Sharing out the kinetic energy in He₂H₇¹⁰⁺ as a heptagonal bipyramid

Nuclei 1–7 (charge 1) are at height z = 0, 0.69 from the z axis, at azimuths 0°, 360/7°, …, 2160/7°; nucleus 8 (charge 2) is at (0,0,0.72); nucleus 9 (charge 2) is at (0,0,−0.72). They are held fixed. An electron in ℝ³, at distances r₁, …, r₉ from them, has H = −½Δ − 1/r₁ − … − 1/r₇ − 2/r₈ − 2/r₉ in atomic units. How well do fragments of fewer than 9 nuclei bound its ground energy E from below?

Bounds are rounded outwards (lower ones down, upper ones up). Gaps, and the percentages of them closed, come from the printed bounds.

The point group D₇h makes the sites within {1–7} and {8,9} equivalent. The distances are
site | to 1–7 | to 8,9
1 | 0.599 (×2), 1.08 (×2), 1.35 (×2) | 0.997 (×2)
8 | 0.997 (×7) | 1.44

If H is an average of Hamiltonians with charges on fewer sites, E is at least the average of their ground energies, since H's ground state is a trial state for each of these fragments. If each fragment's weight is shared among its images under D₇h, it's enough to match the total charges 7 on {1–7} and 4 on {8,9}. Single atoms do best with charge 11 each and the weights 7/11 and 4/11, which gives E ≥ −60.5. For more sites, a search with linear programs picks weights, and charges in steps of 0.5. Beyond pairs it skips some sets of sites, favouring the most spread out. Pairs are certified in spheroidal coordinates, larger fragments by Birman–Schwinger.

With nearest-neighbour pairs:
−½Δ − 5.5/r₁ − 5.5/r₂ (sites 0.599 apart) ≥ −26.36, weight 3/11
−½Δ − 5.5/r₁ − 5.5/r₈ (sites 0.997 apart) ≥ −21.17, weight 8/11
The charges add up: (3/11)(11) + (8/11)(5.5) = 7 on {1–7}; (8/11)(5.5) = 4 on {8,9}. So E ≥ −(3/11)(26.36) − (8/11)(21.17) ≥ −22.59.

With all pairs:
−½Δ − 5.5/r₁ − 5.5/r₄ (sites 1.35 apart) ≥ −19.34, weight 7/11
−½Δ − 5.5/r₈ − 5.5/r₉ (sites 1.44 apart) ≥ −19.03, weight 4/11
The charges add up: (7/11)(11) = 7 on {1–7}; (4/11)(11) = 4 on {8,9}. So E ≥ −(7/11)(19.34) − (4/11)(19.03) ≥ −19.23.

With triples:
−½Δ − 4/r₁ − 3.5/r₃ − 4/r₅ (sites 1.08, 1.35, 1.08 apart) ≥ −15.12, weight 11/24
−½Δ − 3/r₁ − 3.5/r₈ − 3.5/r₉ (sites 0.997, 0.997, 1.44 apart) ≥ −12.72, weight 1/3
−½Δ − 3.5/r₁ − 4/r₈ − 4/r₉ ≥ −15.42, weight 5/24
The charges add up: (11/24)(11.5) + (1/3)(3) + (5/24)(3.5) = 7 on {1–7}; (1/3)(7) + (5/24)(8) = 4 on {8,9}. So E ≥ −(11/24)(15.12) − (1/3)(12.72) − (5/24)(15.42) ≥ −14.39.

With quadruples:
−½Δ − 2/r₁ − 2/r₂ − 2.5/r₄ − 2.5/r₆ (sites 0.599, 1.35, 1.08, 1.08, 1.35, 1.08 apart) ≥ −10.32, weight 1/3
−½Δ − 3/r₁ − 3/r₄ − 3/r₈ − 3/r₉ (sites 1.35, 0.997, 0.997, 0.997, 0.997, 1.44 apart) ≥ −14.44, weight 2/3
The charges add up: (1/3)(9) + (2/3)(6) = 7 on {1–7}; (2/3)(6) = 4 on {8,9}. So E ≥ −(1/3)(10.32) − (2/3)(14.44) ≥ −13.07.

All 9 nuclei together, with 20 Sturmian shells each, give −12.2336 ≤ E ≤ −12.2316 in 2.0 s. Gaps are measured from −12.2316.
fragments | site sets tried | lower | gap/(−E) | previous gap closed | added time
atoms | 2 | −60.5 | 395% | – | –
nearest-neighbour pairs | 2 | −22.59 | 85% | 79% | 0.1 s
all pairs | 5 | −19.23 | 57% | 32% | 0.2 s
triples | 4 | −14.39 | 18% | 69% | 19 s
quadruples | 5 | −13.07 | 6.9% | 61% | 13 s

By weight, the chosen pairs are 1.38 apart, against 1.02 over all 36 pairs. Searching again without one pair and its equivalents takes −19.23 to −20.68 for {8,9} and −20.04 for {1,4}. The pair bound lets each fragment choose its own state, with these uncertified moments:
state | ⟨−½Δ⟩ | ⟨1/r⟩ at 1–7 | ⟨1/r⟩ at 8,9
{1,4}, charges 5.5, 5.5 | 14.5 | 3.08 | –
{8,9}, charges 5.5, 5.5 | 14.7 | – | 3.07
all 9 | 2.5 | 1.33 | 1.36
On average they pay 14.6 of kinetic energy for 33.8 of attraction, where the real state pays 2.5 for 14.7.

The nuclei repel by at least 54.23, so the −22.59 from nearest-neighbour pairs, unlike the atoms' bound, puts this geometry above −2, the energy of He⁺ and 8 distant bare nuclei.